Which solvable potential comes closest to a Coulomb potential with an exponential well in two dimensions?

In the continuum in two dimensions, H = −½∇² + V(r) in atomic units, with V(r) = −1/r − 8e^(−r). With n radial nodes, bound the levels (n = 0, m = 0), (n = 0, |m| = 1), (n = 1, m = 0) and (n = 0, |m| = 2) by pointwise comparison with solvable potentials. Errors, in brackets, are relative to the binding energy.

Bounds are rounded outwards (lower ones down, upper ones up). Errors and the gap come from the printed numbers.

Let U be V plus the centrifugal term. If U − W ≥ c everywhere, min–max puts each level above c plus W's level, and U − W ≤ c puts it below. Each c is proved in interval arithmetic, for rounded parameters. Only some of the forms tried are listed. On each side the last is the best, leaving aside any that barely improves on a simpler one. Errors are measured from the middle of the node count's interval.

For n = 0, m = 0, U = −1/r − 8e^(−r) − 0.125/r², and a validated node count gives −7.508 < E < −7.507.
- The Coulomb form, W = ½[s(s − 1)/r² − b/r], has the level ½[−b²/(2n + 2s)²]. With s = 0.5 and b = 2.52: W = −0.125/r² − 1.26/r and U − W ≥ −5.25, tightest at r ≈ 0.20. Adding ½[−(2.52/1)²] ≈ −3.175 gives E ≥ −8.43 (12%).
- From below, the search found no gain from moving s away from 0.5 in the Coulomb form.
- The oscillator form, W = ½[s(s − 1)/r² + b²r²], has the level ½[b(4n + 2s + 1)]. With s = 0.5 and b = 4.52: W = −0.125/r² + 10.2152r² and U − W ≤ −9.384, tightest at r ≈ 0.47. Adding ½[4.52·2] ≈ 4.520 gives E ≤ −4.86 (35%).
- The Pöschl–Teller form, W = ½[α²s(s − 1)/sinh²(αr) − α²b(b + 1) sech²(αr)], has the level ½[−α²(b − s − 2n)²] if b > s + 2n. With α = 1.5, s = 0.5 and b = 2.69: W = −0.28125/sinh²(1.5r) − 11.1668625 sech²(1.5r) and U − W ≤ 0.012, tightest at r ≈ 0.37 and ∞. Adding ½[−(1.5·2.19)²] ≈ −5.396 gives E ≤ −5.38 (28%).
- From above, the search found no gain from moving s away from 0.5 in the oscillator form.
The gap is 41%. This is how far the two best curves lie from U:
r | 0.042 | 0.13 | 0.31 | 0.58 | 0.95
probability inside r | 2% | 15% | 50% | 85% | 98%
Coulomb, below | 3.77 | 0.23 | 0.22 | 1.22 | 2.43
Pöschl–Teller, above | 20.46 | 4.07 | 0.13 | 0.62 | 1.91

For n = 0, |m| = 1, U = −1/r − 8e^(−r) + 0.375/r², and a validated node count gives −2.6620 < E < −2.6619.
- Coulomb, with s = 1.5 and b = 6.16: W = 0.375/r² − 3.08/r and U − W ≥ −1.007, tightest at r ≈ 0.74. Adding ½[−(6.16/3)²] ≈ −2.108 gives E ≥ −3.12 (17%).
- Pöschl–Teller, with α = 1.1, s = 1.25 and b = 2.65: W = 0.1890625/sinh²(1.1r) − 5.8518625 sech²(1.1r) and U − W ≥ −1.591, tightest at r ≈ 0.37 and 1.2. Adding ½[−(1.1·1.4)²] ≈ −1.186 gives E ≥ −2.78 (4.4%).
- Pöschl–Teller, with α = 0.85, s = 1.5 and b = 4.03: W = 0.2709375/sinh²(0.85r) − 7.322862625 sech²(0.85r) and U − W ≤ 0.008, tightest at r ≈ 0.86 and ∞. Adding ½[−(0.85·2.53)²] ≈ −2.312 gives E ≤ −2.30 (14%).
- Kratzer, with s = 2.25 and b = 12.2: W = 1.40625/r² − 6.1/r and U − W ≤ 1.25, tightest at r ≈ 0.56. Adding ½[−(12.2/4.5)²] ≈ −3.675 gives E ≤ −2.42 (9.1%).
- The trigonometric Rosen–Morse form, W = ½[s(s − 1)α²/sin²(αr) − bα cot(αr)], has the level ½[−b²/(2n + 2s)² + α²(n + s)²] inside a wall at π/α. With α = 0.81, s = 1.83 and b = 7.23: W = 0.498275145/sin²(0.81r) − 2.92815 cot(0.81r) and U − W ≤ −1.7142, tightest at r ≈ 0.42 and 1.2. Adding ½[1.4823² − (7.23/3.66)²] ≈ −0.8525 gives E ≤ −2.566 (3.6%).

For n = 1, m = 0, U = −1/r − 8e^(−r) − 0.125/r², and a validated node count gives −1.911 < E < −1.910.
- Coulomb, with s = 0.5 and b = 6.12: W = −0.125/r² − 3.06/r and U − W ≥ −1.034, tightest at r ≈ 0.73. Adding ½[−(6.12/3)²] ≈ −2.081 gives E ≥ −3.12 (63%).
- Kratzer, with s = 1.63 and b = 10.2: W = 0.51345/r² − 5.1/r and U − W ≤ 0.899, tightest at r ≈ 0.39 and 2.9. Adding ½[−(10.2/5.26)²] ≈ −1.880 gives E ≤ −0.98 (49%).
- Pöschl–Teller, with α = 0.69, s = 0.5 and b = 4.57: W = −0.0595125/sinh²(0.69r) − 6.059538945 sech²(0.69r) and U − W ≤ 0.003, tightest at r ≈ 1.2 and ∞. Adding ½[−(0.69·2.07)²] ≈ −1.020 gives E ≤ −1.01 (47%).
- Trigonometric Rosen–Morse, with α = 0.79, s = 1 and b = 5.25: W = −2.07375 cot(0.79r) and U − W ≤ −1.605, tightest at r ≈ 0.17 and 1.8. Adding ½[1.58² − (5.25/4)²] ≈ 0.387 gives E ≤ −1.21 (37%).

For n = 0, |m| = 2, U = −1/r − 8e^(−r) + 1.875/r², and a validated node count gives −0.9512 < E < −0.9511.
- Pöschl–Teller, with α = 0.73, s = 2.1 and b = 3.54: W = 0.6154995/sinh²(0.73r) − 4.28227782 sech²(0.73r) and U − W ≥ −0.4312, tightest at r ≈ 0.83 and 1.9. Adding ½[−(0.73·1.44)²] ≈ −0.5525 gives E ≥ −0.984 (3.5%).
- Oscillator, with s = 2.5 and b = 1.02: W = 1.875/r² + 0.5202r² and U − W ≤ −3.5528, tightest at r ≈ 1.7. Adding ½[1.02·6] ≈ 3.0600 gives E ≤ −0.492 (48%).
- Pöschl–Teller, with α = 0.68, s = 2.5 and b = 4.37: W = 0.867/sinh²(0.68r) − 5.42554728 sech²(0.68r) and U − W ≤ 0.0059, tightest at r ≈ 1.4 and ∞. Adding ½[−(0.68·1.87)²] ≈ −0.8085 gives E ≤ −0.802 (16%).
- Kratzer, with s = 3.11 and b = 13.6: W = 3.28105/r² − 6.8/r and U − W ≤ 1.4666, tightest at r ≈ 1.9. Adding ½[−(13.6/6.22)²] ≈ −2.3904 gives E ≤ −0.923 (3.0%).

By these comparisons, the step from (n = 0, |m| = 1) up to (n = 1, m = 0) is between −0.6 and 1.6, which leaves their order open.